How much frustration a ferromagnet on the square-kagome lattice with centred squares survives, J = (−1, J₂, −1)

Spins 1/2 sit on the infinite square-kagome lattice with centred squares. Its 2D cell has seven sites (A1 to A4, B1, B2, C), and B1(0,−1) is B1 shifted by (0,−1) cells. Each cell's 16 bonds form three symmetry classes:
class 1, J₁ = −1: A1–B1, A1–B2, A2–B1(0,−1), A2–B2(1,0), A3–B1(0,−1), A3–B2, A4–B1, A4–B2(1,0) (making a connected net)
class 2, J₂ > 0: A1–A3, A1–A4, A2–A3, A2–A4 (making squares)
class 3, J₃ = −1: A1–C, A2–C, A3–C, A4–C (spokes, making four-arm stars)
H = Σ J Sᵢ·Sⱼ counts each bond once, with ħ = 1. Bound J₂*, the largest J₂ at which the fully polarized state is a ground state.

Bounds are rounded outwards (lower ones down, upper ones up), and a tiny safety margin can shift even round values. Gaps come from the printed bounds.

Let p₁, p₂, p₃ average the singlet projector Π = 1/4 − S·S by class. A cell's energy exceeds the polarized state's by 8p₁ − 4J₂p₂ + 4p₃. Three spins obey aΠ₁₂ + bΠ₂₃ ≥ Π₁₃/(1/a + 1/b) for a, b > 0, like conductances in series. The path A1–B2–A3 spans a class-2 bond. Sharing each ferromagnetic coupling among that path's symmetry copies gives 1 to each of its two class-1 bonds. So J₂* ≥ 1/(2 × 1) = 1/2.

To test a magnon, tilt the spins by small angles proportional to u = −1, −1, 1, 1, 0, 0, 0 on A1, A2, A3, A4, B1, B2, C, changing sign with each step along the second axis. A bond's Π is then proportional to (Δu)², and by class Σ(Δu)² is 8 × 1² = 8, 4 × 2² = 16 and 4 × 1² = 4. So J₂* ≤ (8 + 4)/16 = 3/4 = 0.75.

A search for compact bound states of two, three or four magnons found none that beats one magnon.

Spread the coefficients of 8p₁ − 4J₂p₂ + 4p₃ over a cluster to make an operator W, perhaps with added terms whose weights cancel over equivalent places. If W ≥ 0, then summing its symmetry copies shows that no state lies below the polarized one, so J₂* ≥ J₂. Here is one of 12 clusters tried with tuned weights, the best trade-off of bound and simplicity in its size range:
I, a triangle with three of its five neighbours: A1, A4, C, B1, B2, B2(1,0)
The table has the best J₂ at which a search by Newton's method certified each, to 0.001, with the number of free weights in brackets.
cluster | sites | equal weights | tuned weights | added pair terms | added four-site terms | gap relative to 0.750 | seconds
I | 6 | 0.499 | 0.749 (1) | 0.749 (2) | 0.749 (3) | 0.13% | 0.1

At J₂ = 0.74, number the sites of I from 1 to 6 and share out these weights evenly:
Π, class 1, total 8: 7.9 over 1–4, 2–4; 0.1 over 1–5, 2–6
Π, class 2, total −2.96: −2.96 over 1–2
Π, class 3, total 4: 4 over 1–3, 2–3
Interval Cholesky factorization proves W ≥ 0.0063 outside the polarized multiplet, where it vanishes, so J₂* ≥ 0.74. The table's 0.749 comes from a separate certificate at that J₂, with the weights tuned to seven decimals.

The best lower bound is the table's entry for I with tuned weights, whose certificate isn't printed. So 0.749 ≤ J₂* ≤ 0.750. The two sides are only 0.001 apart.